A Delsarte–Yudin test of an eigenspace embedding of the Johnson graph J(8, 3) as a ground state of 1/r⁴ on S²⁷

N = 56 classical particles lie on the unit sphere in ℝ²⁸, and r is the chord between two. The energy E sums 1/r⁴ over all 1540 pairs, and E₀ is its minimum. The candidate is the vertices of the Johnson graph J(8, 3), which is distance-regular with intersection array {15, 8, 3; 1, 4, 9}, projected on the eigenspace −3 of its adjacency matrix and normalized.

Bounds are rounded outwards (lower ones down, upper ones up). Unlike other decimals, differences from a bound (also as percentages) use its printed value.

A vertex has 15, 30, 10 others at graph distances 1, 2, 3. The eigenvalue equation for the inner products t_i at distance i reads 15t₁ = −3, 1 + 6t₁ + 8t₂ = −3t₁, 4t₁ + 8t₂ + 3t₃ = −3t₂, so they are −1/5, 1/10, −1/10. Their squares sum to 2 over all vertices, which confirms the dimension 56/2 = 28.

With t = x·y = 1 − r²/2, a pair has f(t) = 1/(2 − 2t)². The zonal polynomials of S²⁷ are P₁ = t, P₂ = (28t² − 1)/27, P₃ = (10t³ − t)/9, P₄ = (320t⁴ − 60t² + 1)/261, P₅ = (1088t⁵ − 320t³ + 15t)/783, … Decimals are calculated from unrounded values, and then rounded.
t | partners n | f | P₂ | P₃ | P₄ | P₅
−1/5 | 15 | 25/144 | 1/225 | 1/75 | −37/10875 | −821/815625
−1/10 | 10 | 25/121 | −2/75 | 1/100 | 6/3625 | −827/543750
1/10 | 30 | 25/81 | −2/75 | −1/100 | 6/3625 | 827/543750
So E/N = ½ Σ n f = 728125/104544. The candidate's structure factors S_k = 1 + Σ n P_k are S₁ = 0, S₂ = 0, S₃ = 1, S₄ = 736/725, S₅ = 55208/54375, so it's a 2-design. Any configuration's S_k are sums of squares, and for h = Σ c_k P_k,
2E/N = 56c₀ − h(1) + Σ n (f − h) + Σ_(k≥1) c_k S_k.
A bound needs h ≤ f and c₁, c₂, … ≥ 0.

Interpolating f at its own −1/5, −1/5, −1/10, −1/10, 1/10, 1/10 gives Newton coefficients 25/144, 125/432, 10625/26136, 71875/143748, 0.7327, 1.0109, and h = 0.28123 + 0.61678 P₁ + 0.94782 P₂ + 1.177 P₃ + 1.0099 P₄ + 0.72753 P₅. It proves E₀/N ≥ 5.494, and misses the candidate by (c₃S₃ + c₄S₄ + c₅S₅)/2 ≈ 1.47.

In an ideal 2-design, the 55 partners would have Σt = −1, Σt² = 1. Radau quadrature puts them at −1 and the root of t, with weights 1, 54. The divided differences of f at −1, 0, 0 are
order 0: 1/16, 1/4, 1/4
order 1: 3/16, 1/2
order 2: 5/16
Newton's products expand as
t + 1 = 1 + P₁
(t + 1)t = 1/28 + P₁ + (27/28) P₂
So h = 117/448 + (1/2) P₁ + (135/448) P₂. The slack f − h = (1/16)(t + 1)t²(7 − 5t)/(1 − t)² is nonnegative on [−1, 1). Hence E₀/N ≥ (56c₀ − h(1))/2 = (56 × 117/448 − 17/16)/2, and
6.781 ≤ E₀/N ≤ 6.965.

These bounds differ by 0.184, which is 23% of the 0.807 saved over random positions. Of the slack, 45.4% comes from t = −1/5, 9.5% from t = −1/10 and 45.1% from t = 1/10. The candidate is not a ground state: numerical descent reaches a verified E/N ≤ 6.782, which is below the candidate's E/N by 0.183, or 99% of the gap. So 6.781 ≤ E₀/N ≤ 6.782.

Lower degrees give 6.63 (degree 1, contacts at −0.018).